Exactly solvable pieces for the spin-3/2 Heisenberg model on the frustrated bilayer J₁–J₂ square lattice, J = (1, −1, 1/2, −1, 1)

Spins 3/2 sit on the infinite frustrated bilayer J₁–J₂ square lattice. Its 2D cell has two sites (A1, A2), and A1(1,0) is A1 shifted by (1,0) cells. Each cell's 17 bonds form five symmetry classes:
class 1, J₁ = 1: A1–A1(1,0), A1–A1(0,1), A2–A2(1,0), A2–A2(0,1) (in a layer, making separate nets)
class 2, J₂ = −1: A1–A1(1,1), A1–A1(1,−1), A2–A2(1,1), A2–A2(1,−1) (in a layer, making separate nets)
class 3, J₃ = 1/2: A1–A2 (rungs, making dimers)
class 4, J₄ = −1: A1–A2(1,0), A1–A2(−1,0), A1–A2(0,1), A1–A2(0,−1) (diagonals between the layers, making separate nets)
class 5, J₅ = 1: A1–A2(1,1), A1–A2(1,−1), A1–A2(−1,1), A1–A2(−1,−1) (diagonals between the layers, making separate nets)
H = Σ J Sᵢ·Sⱼ counts each bond once, with ħ = 1. Bound the ground-state energy per site, e.

Decimal bounds are rounded outwards (lower ones down, upper ones up). Gaps and percentages come from the printed numbers.

Let cₖ be the mean of ⟨S·S⟩ over class k. The classes have 2, 2, 1/2, 2 and 2 bonds per site, so e = 2c₁ − 2c₂ + (1/4)c₃ − 2c₄ + 2c₅. An operator inequality on a small piece, averaged over its symmetry copies, constrains c₁, c₂, c₃, c₄ and c₅ in any state. Minimizing e under such constraints gives a lower bound. A piece's sites are numbered as listed, and a sum of spins shares its letter with its quantum number.

Single bonds allow −15/4 ≤ c₁, c₂, c₃, c₄, c₅ ≤ 9/4, so e ≥ −399/16, with the optimum c = (−15/4, 9/4, −15/4, 9/4, −15/4).

Stars.
(a) On the eight-arm star {A1, A1(1,0), A1(−1,0), A1(0,1), A1(0,−1), A2(1,1), A2(1,−1), A2(−1,1), A2(−1,−1)}, K = S₂+…+S₉ and T = S₁+K give S₁·K = (1/2)T(T+1) − (1/2)K(K+1) − 15/8, with minimum −39/2 at (K, T) = (12, 21/2) (next −18 at (11, 19/2), then −33/2 at (10, 17/2)). Its bonds 1–2, 1–3, 1–4, 1–5 (class 1) and 1–6, 1–7, 1–8, 1–9 (class 5) give 4c₁ + 4c₅ ≥ −39/2, which the last optimum's −30 violates.
(b) On the nine-arm star {A1, A2, A1(1,0), A1(−1,0), A1(0,1), A1(0,−1), A2(1,1), A2(1,−1), A2(−1,1), A2(−1,−1)}, K = S₂+…+S₁₀ and T = S₁+K give S₁·K = (1/2)T(T+1) − (1/2)K(K+1) − 15/8, with minimum −87/4 at (K, T) = (27/2, 12) (next −81/4 at (25/2, 11), then −75/4 at (23/2, 10)). Its bonds 1–3, 1–4, 1–5, 1–6 (class 1), 1–2 (class 3) and 1–7, 1–8, 1–9, 1–10 (class 5) give 4c₁ + c₃ + 4c₅ ≥ −87/4, which the last optimum's −135/4 violates.
By c₂ ≤ 9/4, c₄ ≤ 9/4, (a) and (b), e = 2(−c₂) + 2(−c₄) + (1/4)(4c₁ + 4c₅) + (1/4)(4c₁ + c₃ + 4c₅) ≥ −9/2 − 9/2 − 39/8 − 87/16 = −309/16, now at c = (−9/4, 9/4, −9/4, 9/4, −21/8).

Simplices.
(c) On the tetrahedron {A1, A2, A1(1,1), A2(1,1)}, T = S₁+S₂+S₃+S₄ gives S₁·S₂ + S₁·S₃ + S₁·S₄ + S₂·S₃ + S₂·S₄ + S₃·S₄ = (1/2)T(T+1) − 15/2, with minimum −15/2 at T = 0 (next −13/2 at 1, then −9/2 at 2). Its bonds 1–3, 2–4 (class 2), 1–2, 3–4 (class 3) and 1–4, 2–3 (class 5) give 2c₂ + 2c₃ + 2c₅ ≥ −15/2, which the last optimum's −21/4 satisfies.
They gain nothing, as c = (−9/4, 9/4, −9/4, 9/4, −21/8) still satisfies all 21 inequalities kept for these pieces. The others aren't listed here.

Complete multipartite pieces.
(d) On the square {A1, A1(2,0), A2(1,1), A2(1,−1)} (opposite corners first), K = S₁+S₂, L = S₃+S₄ and T = K+L give K·L = (1/2)T(T+1) − (1/2)L(L+1) − (1/2)K(K+1), with minimum −12 at (K, L, T) = (3, 3, 0) (next −11 at (3, 3, 1)). Its four bonds of class 5 give 4c₅ ≥ −12, which the last optimum's −21/2 satisfies.
They gain nothing, as c = (−9/4, 9/4, −9/4, 9/4, −21/8) still satisfies all 238 inequalities kept for these pieces. The others aren't listed here.

Pieces with weighted inner bonds gain nothing, as c = (−9/4, 9/4, −9/4, 9/4, −21/8) still satisfies all 44557 inequalities kept for these pieces, which aren't listed here.

Trial states give upper bounds.
Put A2 down and A1 up, reversing with each step along the first or second axis. Then 4 of 4, 0 of 4, 1 of 1, 0 of 4 and 4 of 4 bonds are antiparallel, so c = (−9/4, 9/4, −9/4, 9/4, −9/4) and e ≤ −297/16 = −18.5625.
On each antiparallel bond, with i up and j down, now apply exp(−2iθ SˣᵢSʸⱼ), and write s = sin θ, u = cos θ. These gates commute, and a partner of spin S shortens a site's mean spin by u^(2S). Summing 2S over a site's partners gives m = 27. With g = uᵐ⁻¹, a gated bond's ⟨S·S⟩ is multiplied by gᵢgⱼ + s(gᵢ + gⱼ), and any other's by u^(2S) for each partner that its ends don't share:
  c₁ = −(9/4)u⁵² − (9/2)su²⁶
  c₂ = (9/4)u³⁰
  c₃ = −(9/4)u⁵² − (9/2)su²⁶
  c₄ = (9/4)u¹⁸
  c₅ = −(9/4)u⁵² − (9/2)su²⁶
At s = 0.03, c ≈ (−2.3314, 2.2198, −2.3314, 2.2318, −2.3314) and e ≤ −18.8116.

Each row keeps the pieces above it, except in the last column. Gaps run from the exact fractions above to the −18.8116 of the gated state, relative to its magnitude.
pieces added | inequalities kept for these pieces (the strongest for each left side) | e ≥ | gap | e ≥ from these and single bonds
single bonds | 10 | −24.9375 | 33% | −24.9375
stars | 34 | −19.3125 | 2.7% | −19.3125
simplices | 21 | −19.3125 | 2.7% | −21.5625
complete multipartite pieces | 238 | −19.3125 | 2.7% | −20.0625
pieces with weighted inner bonds | 44557 | −19.3125 | 2.7% | −19.4625
The last column also rests on:
  2c₁ + 2c₄ + 2c₅ ≥ −15/2, from equal weights on the tetrahedron {A1, A1(0,−1), A2(1,0), A2(1,−1)}
  4c₁ + 2c₂ + 2c₃ + 4c₄ + 3c₅ ≥ −45/4, from equal weights on the 6-site simplex {A1, A2, A1(0,−1), A2(1,0), A1(1,−1), A2(1,−1)}
  4c₁ + 4c₅ ≥ −21, from equal weights on the complete bipartite graph of 2 + 4 sites {A1, A2(1,0), A1(0,1), A1(0,−1), A2(1,1), A2(1,−1)}
  6c₁ + 2c₃ + 4c₅ ≥ −30, from equal weights on the complete bipartite graph of 2 + 6 sites {A1, A2(1,0), A2, A1(1,0), A1(0,1), A1(0,−1), A2(1,1), A2(1,−1)}
  c₂ + 2c₃ + 8c₅ ≥ −93/4, from weights 2 (1–2, 1–3, 1–4, 1–5, 1–6) and 1 (5–6) on the 6-site piece {A1, A2(1,1), A2(1,−1), A2(−1,1), A2, A2(−1,−1)}
  6c₁ + 2c₂ + 2c₃ + 4c₅ ≥ −51/2, from weights 1 (1–3, 1–4, 1–5, 1–6, 1–7, 1–8, 2–3, 2–4, 2–5, 2–6, 2–7, 2–8, 5–6, 7–8) on the 8-site piece {A1, A2(1,0), A1(0,1), A2(1,1), A2, A2(1,−1), A1(1,0), A1(0,−1)}
  8c₁ + 2c₂ + 8c₅ ≥ −69/2, from weights 2 (1–2, 1–3, 1–4, 1–5, 1–6, 1–7, 1–8, 1–9) and 1 (6–7, 8–9) on the 9-site piece {A1, A2(1,1), A2(1,−1), A2(−1,1), A2(−1,−1), A1(1,0), A1(0,−1), A1(−1,0), A1(0,1)}
  for simplices, e = (9/4)(−c₂) + 4(−c₄) + (1/24)(2c₂ + 2c₃ + 2c₅) + (5/6)(2c₁ + 2c₄ + 2c₅) + (1/12)(4c₁ + 2c₂ + 2c₃ + 4c₄ + 3c₅) ≥ −81/16 − 9 − 5/16 − 25/4 − 15/16 = −345/16
  for complete multipartite pieces, e = 2(−c₂) + 2(−c₄) + (1/16)(4c₅) + (5/16)(4c₁ + 4c₅) + (1/8)(6c₁ + 2c₃ + 4c₅) ≥ −9/2 − 9/2 − 3/4 − 105/16 − 15/4 = −321/16
  for pieces with weighted inner bonds, e = (103/40)(−c₂) + 2(−c₄) + (1/40)(c₂ + 2c₃ + 8c₅) + (1/10)(6c₁ + 2c₂ + 2c₃ + 4c₅) + (7/40)(8c₁ + 2c₂ + 8c₅) ≥ −927/160 − 9/2 − 93/160 − 51/20 − 483/80 = −1557/80
Of the inequalities kept in all rows together, 44839 aren't printed above, as no bound in the table needs them.

So −19.3125 ≤ e ≤ −18.8116. The gated state leaves slack 0.0302 in c₂ ≤ 9/4, 0.0182 in c₄ ≤ 9/4, 0.8488 in (a) and 0.7674 in (b). Multiplied by 2, 2, 1/4 and 1/4, that is 12%, 7%, 42% and 38% of the gap of 0.5009 (99% in all, owing to rounding). With e ≤ −18.8116, single bonds and the lettered inequalities force c₁ ≤ −1.530; c₂ ≥ 1.999; c₃ ≤ −0.246; c₄ ≥ 1.999; −3.000 ≤ c₅ ≤ −0.687.

Varying J₃ alone needs no new inequality. The bound is then a broken line:
J₃ | optimal c | e ≥
0 to 1 | (−9/4, 9/4, −9/4, 9/4, −21/8) | −75/4 − (9/8)J₃
1 to 2 | (−9/4, 9/4, −15/4, 9/4, −9/4) | −18 − (15/8)J₃